Onsager's bound for 31 line charges in a round harmonic trap

31 classical line charges (or point vortices) move in a plane: 25 of kind A (charge q = 1, stiffness s = 1) and 6 of kind B (charge q = 1, stiffness s = 6). A pair at distance r has the energy −qq′ ln r, and the trap gives each particle qsρ²/2, where ρ is its distance from the centre. Enclose the lowest energy E₀.

Bounds are rounded outwards (lower ones down, upper ones up). Percentage gaps come from the printed bounds.

Onsager's idea is to smear each charge over a disc of radius a. By Newton's theorem that can only lower the repulsions, and it adds the self-energy q²(1/8 − ½ ln a). The result is a charged fluid, whose energy is convex in its density, so it can't lie below the fluid's equilibrium.

The fluid. A layer that encloses the charge y balances at ρ² = y/s, and adds (y/2)(1 − ln(y/s)) per unit charge, whose integral is y²(3/8 − ¼ ln(y/s)). Stiffer kinds lie inside, with empty gaps between them.
kind | y | ρ | energy
B | 0 to 6 | 0 to 1 | 13.500
A | 6 to 31 | 2.449 to 5.568 | −462.015
The total is −448.515.

Smearing also raises a particle's trap energy by (1/4)qsa². The two costs are least at a² = q/s, when the disc has the fluid's density, and then total q²(3/8 − ½ ln a). The table uses the unrounded a.
kind | a | cost each | cost in all
A | 1 | 0.375 | 9.375
B | 0.4082 | 0.82294 | 4.938
Subtracting 14.313 gives E₀ ≥ −462.828.

The best of 300 numerical descents gives −462.828 ≤ E₀ ≤ −462.482. Its particles lie at these ρ:
kind | fluid | crystal | 2a | median distance to the nearest particle of any kind
A | 2.45–5.57 | 10 at 3.22–3.27, 15 at 4.77–4.83 | 2.00 | 1.73
B | 0.00–1.00 | 1 at 0.00, 5 at 0.71 | 0.82 | 0.71

Overlapping discs account for 9.6% of the gap (uncertified, from unrounded values): 25 AA pairs within 2.00, the closest at 1.61 (8.2%) and 5 BB pairs within 0.82, the closest at 0.71 (1.4%). The rest is the smeared crystal's energy above the fluid's. Relative to Σq² = 31, the gap is 1.1%. Other shapes, each at its best size, do no better:
smearing | lower bound | gap
hollow rings | −464.33 | 6.0%
Gaussian clouds | −463.426 | 3.0%
discs of one radius, 0.713 | −465.39 | 9.4%